The Neumann gap of a decomino

A B · ·
C D E F
G H I J

With ∂ψ/∂n = 0 on the boundary of these 10 unit squares, the continuum −∇² has λ₁ = 0. Bound λ₂. Refine the bounds with high-order elements.

Bounds are rounded outwards (lower ones down, upper ones up). Widths come from the printed bounds.

Let m be the mean of ψ on a square. Over adjacent pairs, Σ(m − m′)² ≤ ∫|∇ψ|², and the variance within the squares is at most ∫|∇ψ|²/π². Adding the variances between and within them gives 1/λ₂ ≤ 1/a + 1/π², where a is the gap of the squares' graph Laplacian.

Dropping AC, GH, HI and IJ leaves a tree. Join every pair of squares by its path. By Cauchy–Schwarz, 10/a is at most the largest total length of the paths through one link.

link | smaller side | sizes | each side's summed distances to it | total length
DE | EFIJ | 4, 6 | 4, 7 | 4×6 + 6×4 + 4×7 = 76
EF | FJ | 2, 8 | 1, 14 | 2×8 + 8×1 + 2×14 = 52
BD | AB | 2, 8 | 1, 12 | 2×8 + 8×1 + 2×12 = 48
CD | CG | 2, 8 | 1, 12 | 2×8 + 8×1 + 2×12 = 48
FJ | J | 1, 9 | 0, 22 | 9 + 22 = 31
AB | A | 1, 9 | 0, 20 | 9 + 20 = 29
CG | G | 1, 9 | 0, 20 | 9 + 20 = 29
EI | I | 1, 9 | 0, 16 | 9 + 16 = 25
DH | H | 1, 9 | 0, 14 | 9 + 14 = 23

So a ≥ 5/38 and λ₂ ≥ 0.129. The full Laplacian has the diagonal (2, 2, 3, 4, 3, 2, 2, 3, 3, 2). With 0.456 taken off it, the pivots are 1.54, 0.896, 1.43, 0.351, −0.306, 4.82, 9.09, 4.46, 2.14, 0.0039. Only E's is negative, so a > 0.456 and λ₂ ≥ 0.435. From above, try a bilinear ψ with these corner values:

−17 −14 −13   ·   ·
−15 −12  −3  15  21
−12  −8   3  15  21
−11  −6   5  16  21

Summed from A to J, ∫|∇ψ|² = (78 + 430 + 148 + 754 + 1440 + 216 + 136 + 750 + 808 + 184)/6 = 824, ∫ψ² = (7608 + 4168 + 5044 + 1276 + 2736 + 11772 + 3148 + 456 + 3826 + 12082)/36 = 4343/3 and ∫ψ = 1. Without its mean, ψ gives λ₂ ≤ 0.570. On triangles of diameter h, Crouzeix–Raviart elements with Liu's correction, and conforming linear ones, give these lower and upper bounds:

h | edges | lower | upper | width/upper | time
1 | 67 | 0.485 | 0.565 | 14% | 6 ms
1/2 | 254 | 0.507 | 0.536 | 5.4% | 20 ms
1/4 | 988 | 0.515 | 0.526 | 2.1% | 30 ms
1/8 | 3896 | 0.5183 | 0.5222 | 0.75% | 0.1 s (also bounding λ₃ to λ₆)

The finest mesh also proves λ₃ ≥ ρ = 1.27. For a normalized trial state u of energy Λ < ρ and a field σ with div σ = −Λu and σ·n = 0 on the walls, let η² = ∫|σ − ∇u|². Lehmann–Goerisch gives 1/λ₂ ≤ 1/Λ + ρη²/(Λ²(ρ − Λ)).

degree | triangles | η² | lower | upper Λ | width/upper | time
2 | 40 | 0.0062 | 0.514 | 0.525 | 2.1% | 8 ms
3 | 64, graded | 8.8×10⁻⁵ | 0.52008 | 0.520238 | 0.030% | 10 ms
4 | 88, graded | 2.42×10⁻⁶ | 0.5201721 | 0.52017629 | 0.00081% | 20 ms